Bounds on BHe₂⁷⁺ (isosceles triangle with apex angle 90°, R = 0.5 bohr) carried over from other molecules

Two electrons move in the continuum around fixed nuclei: He(1) and He(2) are each a distance R from B, at an angle of 90°, where R = 0.5. In atomic units Ĥ = h₁ + h₂ + 1/r₁₂, with h = −∇²/2 − 2/r_He(1) − 5/r_B − 2/r_He(2). Energies omit the nuclear repulsion, 2·10/0.5 + 4/0.7071 ≈ 45.657. The point group is C2v, with He(1) at (0, 0.35, −0.20), B at (0, 0, 0.16) and He(2) at (0, −0.35, −0.20). How well do certified results for other charges and sizes bound the energy E of its lowest singlet and triplet, with no new integral?

Bounds are rounded outwards (lower ones down, upper ones up), with L/κ and its weighted sum rounded down and the cost of missing charge up. Percentages come from the printed numbers.

Let another molecule have the certified lower bound L, and fit on some of these centres when enlarged κ times. Scaling gives κT − ΣZ/r + 1/r₁₂ ≥ L/κ with its charges Z, where T is the kinetic energy. Averaging over equivalent placings shares those charges out. From a library of solved molecules of comparable charge and size, a linear program picks some, with weights w that use no more repulsion than Ĥ has (Σw ≤ 1), and leave a share t = 1 − Σwκ ≥ 0 of T. If charges totalling z are missing once w is rounded down, they and tT are bounded like a hydrogenic atom, which costs z²/t for singlets and 5z²/(8t) for triplets. Then E is at least Σ wL/κ less that cost. Each row names a molecule, its charges and the centres that it is put on, and κ is the first two centres' distance here over that in the molecule (rounded up if irrational).

singlets of diatomics | L | κ | Z at He(1) | Z at B | L/κ | w
LiHe³⁺ (3, 2) on B, He(1) | −11.675 | 0.5/1 = 0.5 | 1 | 3 | −23.350 | 2/11
Li₂⁴⁺ (3, 3) on He(1), B | −16.541 | 0.5/0.8 = 0.625 | 1.5 | 3 | −26.466 | 4/11
BBe⁷⁺ (5, 4) on B, He(1) | −37.206 | 0.5/0.6 = 5/6 | 2 | 5 | −44.648 | 1/11
OC¹²⁺ (8, 6) on B, He(1) | −103.824 | 0.5/0.3 = 5/3 | 3 | 8 | −62.295 | 4/11
weighted sum |  | 1 | 2 | 5 | −40.5811 | 1

No charge is missing, so E ≥ −40.5811.

singlets of up to three centres | L | κ | Z at He(1) | Z at B | L/κ | w
BeHe₂⁶⁺ (2, 4, 2) on He(1), B, He(2) | −27.370 | 0.5/0.6 = 5/6 | 2 | 4 | −32.844 | 0.8
FBe¹¹⁺ (9, 4) on B, He(1) | −103.222 | 0.5/0.3 = 5/3 | 2 | 9 | −61.934 | 0.2
weighted sum |  | 1 | 2 | 5 | −38.6620 | 1

No charge is missing, so E ≥ −38.6620. From above, the library's best singlet trial function for this shape, that of BeHe₂⁶⁺ (2, 4, 2) on He(1), B, He(2), with κ = 5/6, has T ≤ 14.686, 1/r₁₂ ≤ 2.276 and Σ1/r ≥ 3.690 at He(1)/He(2) and 7.392 at B, so E ≤ 14.686/(5/6)² + (2.276 − 4·3.690 − 5·7.392)/(5/6) ≤ −38.184.

triplets of diatomics | L | κ | Z at He(1) | Z at B | L/κ | w
LiHe³⁺ (3, 2) on B, He(1) | −9.863 | 0.5/1 = 0.5 | 1 | 3 | −19.726 | 2/11
Li₂⁴⁺ (3, 3) on He(1), B | −14.232 | 0.5/0.8 = 0.625 | 1.5 | 3 | −22.772 | 4/11
BBe⁷⁺ (5, 4) on B, He(1) | −32.201 | 0.5/0.6 = 5/6 | 2 | 5 | −38.642 | 1/11
OC¹²⁺ (8, 6) on B, He(1) | −83.909 | 0.5/0.3 = 5/3 | 3 | 8 | −50.346 | 4/11
weighted sum |  | 1 | 2 | 5 | −33.6879 | 1

No charge is missing, so E ≥ −33.6879.

triplets of up to three centres | L | κ | Z at He(1) | Z at B | L/κ | w
BeHe₂⁶⁺ (2, 4, 2) on He(1), B, He(2) | −21.491 | 0.5/0.6 = 5/6 | 2 | 4 | −25.790 | 1
weighted sum |  | 5/6 | 2 | 4 | −25.7900 | 1

With z = 1 and t = 1/6, E ≥ −25.7900 − 3.7500 = −29.5400. From above, the library's best triplet trial function for this shape, that of BeHeH⁵⁺ (2, 4, 1) on He(1), B, He(2), with κ = 5/6, has T ≤ 13.787, 1/r₁₂ ≤ 1.221 and Σ1/r ≥ 4.175 at He(1), 5.585 at B and 2.825 at He(2), so E ≤ 13.787/(5/6)² + (1.221 − 2·4.175 − 5·5.585 − 2·2.825)/(5/6) ≤ −28.991.

Solving this system directly shows the losses. In brackets is each bound's distance from the direct upper bound, relative to the ionization energy (the ion's ground energy, from a separate trial function, less this level's upper bound: −20.669 + 38.315 = 17.646 for ¹A₁, −20.669 + 29.164 = 8.495 for ³A₁):

spin | direct enclosure | direct, without electron repulsion | carried lower bounds | carried upper bound
singlet | [−38.3154194, −38.3154016] | −41.352 (17%) | −40.5811 (13%), −38.6620 (2.0%) | −38.184 (0.74%)
triplet | [−29.164542, −29.164150] | −30.694 (18%) | −33.6879 (53%), −29.5400 (4.4%) | −28.991 (2.0%)

The carried bounds alone put the triplet at least 8.6440 above the singlet.